Two electrons in an oblate quantum dot

Two electrons in a trap with frequencies 1, 1 and 2 have the relative Hamiltonian H = p² + ¼[x² + y² + 4z²] + λ/r on ℝ³, in oscillator units, with λ = 9. E₁ ≤ E₂ ≤ … are its triplet levels that are even in z, with angular momentum 1 about that axis.

Bounds, including ρ, are rounded outwards (lower ones down, upper ones up). Gaps come from the printed numbers.

At λ = 0, the levels 2(i + ½) + (j + 1), with i even and j = 1, 3, …, begin with 3 at (0, 1), 5 at (0, 3), 7 at (0, 5), 7 at (2, 1), 9 at (0, 7), 9 at (2, 3) and 11 at (0, 9). The tangent 9/r ≥ 13.5/2.9 − 4.5r²/2.9³ takes 0.73804 off each squared trap frequency, leaving modes 1.8061 and 0.5118. So E₁ ≥ 6.581 from 4.6552 + 0.5 × 1.8061 + 2 × 0.5118 and E₂ ≥ 7.605 from 4.6552 + 0.5 × 1.8061 + 4 × 0.5118.

Trial functions are rᵏ Y(l, m = 1) exp(−0.35r²), with θ the angle from the z axis and |l| ≤ k ≤ D. H sends rᵏ to [l(l + 1) − k(k + 1)]rᵏ⁻² + λrᵏ⁻¹ + (1.4k + 2.1)rᵏ + (−0.24 + 0.75 cos²θ)rᵏ⁺², and between l = 1, 3 and 5, cos²θ has diagonal 1/5, 7/15, 19/39 and couplings √(8/175) and √(40/693).

Levels rise with λ, and if Eₙ₊₁ ≥ ρ, a state with mean η < ρ and variance σ² proves Eₙ ≥ η − σ²/(ρ − η). So start from E₇ ≥ 11, and raise λ while the Ritz value of E₆ (D = 28) stays under that.
λ | Ritz values just below η | η − σ²/(ρ − η) | from here on
4.75 | 7.11, 8.87, 9.07, 10.66 | 10.9163 − (9.5×10⁻¹⁰)/(11 − 10.9163) | E₆ ≥ 10.916
5.25 | 5.54, 7.32, 9.05, 9.26 | 10.8258 − (1.0×10⁻¹⁰)/(10.916 − 10.8258) | E₅ ≥ 10.825
9 | 7.02, 8.75, 10.40 | 10.6697 − (8.3×10⁻¹¹)/(10.825 − 10.6697) | E₄ ≥ 10.669

At λ = 9, take ρ = 10.669. On the lowest three Ritz vectors, each negative eigenvalue μ of H − ρ against (H − ρ)² gives one of Lehmann's lower bounds ρ + 1/μ, from E₃ down. E₁'s gap is relative to its Coulomb shift 4.02.
D | functions | E₃ | E₂ | E₁ | σ² for E₁ | gap | time
4 | 6 | [7.51, 11.31] | [6.30, 9.54] | ≤ 7.137 | 0.56 | – | 6 ms
6 | 12 | [8.45, 10.66] | [6.99, 8.92] | [−75.22, 7.04] | 0.10 | 2046% | 9 ms
8 | 20 | [8.84, 10.48] | [8.18, 8.78] | [7.0175, 7.0219] | 0.013 | 0.11% | 10 ms
12 | 42 | [10.331, 10.406] | [8.7496, 8.7515] | [7.020559, 7.020586] | 9.4×10⁻⁵ | 0.00067% | 20 ms
16 | 72 | [10.40328, 10.40413] | [8.751227, 8.751241] | [7.02057984, 7.02057996] | 4.1×10⁻⁷ | 3.0×10⁻⁶% | 40 ms
24 | 156 | [10.404110483, 10.404110515] | [8.751238819, 8.751238820] | [7.020579936, 7.020579937] | 3.4×10⁻¹² | 2.5×10⁻⁸% | 0.11 s
For E₁ alone, ρ = 7.605 would have served too. E₁'s trial state has weights 0.8341, 0.1477, 0.0167, 0.0014 in l = 1, 3, 5, 7, and under 0.0001 in each other l.